Zero-point isotope shift between ³⁹K⁸⁰Se and ⁴¹K⁸⁰Se

The ²Π state of ³⁹K⁸⁰Se, not rotating and with electron spin ignored, is modelled in cm⁻¹ on the whole line by

H = −0.64359 d²/dx² + V, V = 14870y² − 600y³ + 1100y⁴ − 300y⁵, y = 1 − e⁻ˣ < 1.

Here x = 1(r − 2.999) for a bond length r in Å, and the reduced mass 26.1931 u gives the kinetic coefficient K = 0.64359. V was fitted to CCSD(T)/def2-TZVPP energies from 2.69 to 3.43 Å (rms error 0.7 cm⁻¹ about its unrounded minimum) and made to keep a single well outside that range; the rounded numbers define H.

For ⁴¹K⁸⁰Se (reduced mass 27.0812 u) V is the same and K = 0.622485. With E(K) the lowest eigenvalue, bound Δ = E(0.64359) − E(0.622485), and the rms spread of r in ³⁹K⁸⁰Se. All claims are about this model, not about experiment.

Bounds, including derived ones and any figure marked "at least", are rounded outwards (lower ones down, upper ones up). Percentages of Δ come from the printed bounds, and ⟨V⟩ is the printed upper bound less the kinetic energy.

Sturm's theorem gives V ≥ 14780y², a Morse curve, so at each K used below

E(K) ≥ √(14780K) − K/4.

This is 97.369 for ³⁹K⁸⁰Se and 95.762 for ⁴¹K⁸⁰Se. The state exp(−px − be⁻ˣ) has kinetic energy Kp/2. For ³⁹K⁸⁰Se, p = 151.47 and b = 152 give 48.742289 and ⟨V⟩ ≈ 48.952717, so E ≤ 97.695006, with energy variance 0.1075. For ⁴¹K⁸⁰Se, p = 154.17 and b = 154.7 give 47.984256 and ⟨V⟩ ≈ 48.097684, so E ≤ 96.081940, with energy variance 0.08565. From V ≥ 14700y², the next levels are at least 290.3 and 285.5. Temple's inequality subtracts 0.1075/192.60 and 0.08565/189.42, leaving the lower bounds 97.694447 and 96.081487.

Subtracting gives 1.28 ≤ Δ ≤ 1.94 with the Morse bound. But H is linear in K, so E(K) is concave, and the slope Δ/0.021105 lies between those of chords reaching a distance h further out on either side, to fictitious masses. Errors in E are then multiplied by 0.021105/h, while curvature costs more as h grows. With h = 0.09, the Morse formula gives E(0.73359) ≥ 103.943 and E(0.532485) ≥ 88.58, so

(103.943 − 97.695006)/0.09 ≤ Δ/0.021105 ≤ (96.08194 − 88.58)/0.09, or 1.46 ≤ Δ ≤ 1.76.

The table repeats this with three grades of bound on E, each also calculated at the fictitious masses. The last multiplies the trial state by a sextic in y (4 ms per mass), which gives [97.6948276, 97.6948277] and [96.0817967, 96.0817968] for the two real ones.

Δ from | Morse | Temple | Temple, 7 functions
subtraction | [1.28, 1.94] | [1.6125, 1.6136] | [1.6130308, 1.6130310]
h = 0.3 | [1.41, 1.91] | [1.44, 1.90] | [1.44, 1.90]
h = 0.09 | [1.46, 1.76] | [1.54, 1.70] | [1.54, 1.70]
h = 0.02 | [1.23, 1.98] | [1.586, 1.641] | [1.587, 1.640]
h = 0.006 | [0.4, 2.8] | [1.594, 1.633] | [1.595, 1.631]
h = 0.001 | [−6, 9] | [1.588, 1.637] | [1.599, 1.628]

With the Morse bound, chords at h = 0.09 narrow the width from 41% of Δ to 19%. With Temple's, subtraction (0.068% of Δ) beats the best chords (2.4%, at h = 0.006). With 7 functions, subtraction (1.2×10⁻⁵% of Δ) beats the best chords (1.8%, at h = 0.001). The table's best ends give 1.6130308 ≤ Δ ≤ 1.6130310 cm⁻¹. The harmonic rule √14870·(√0.64359 − √0.622485) = 1.617377 is too high by at least 0.0043; less the Morse term 0.021105/4 it is 1.612101, too low by at least 0.00092.

The slope dE/dK is ⟨−d²/dx²⟩. Chords to K = 0.64359 ± 0.0006, with 11 functions, put it between 75.777 and 75.814, so Heisenberg's inequality gives Var x ≥ 1/(4·75.814). In the other direction, the sum rule Σₙ(Eₙ − E₀)|x₀ₙ|² = 0.64359 gives Var x ≤ 0.64359/(E₁ − E₀). From V ≥ 14800(y − 0.0002)² − 1, E₂ ≥ 482, and Lehmann's method with 10 functions proves E₁ − E₀ ≥ 194.427. Dividing by the scale 1 Å⁻¹, the rms spread of r in ³⁹K⁸⁰Se lies in [5.742, 5.754] pm. A grid solution has 5.748 pm, with 0.36% of the sum rule beyond n = 1 (both uncertified). The harmonic value 5.73535 pm is too low by at least 0.0066 pm.

Gaps and ratios use the printed bounds unless stated. Intermediate decimals and uncertified values are each rounded from full precision.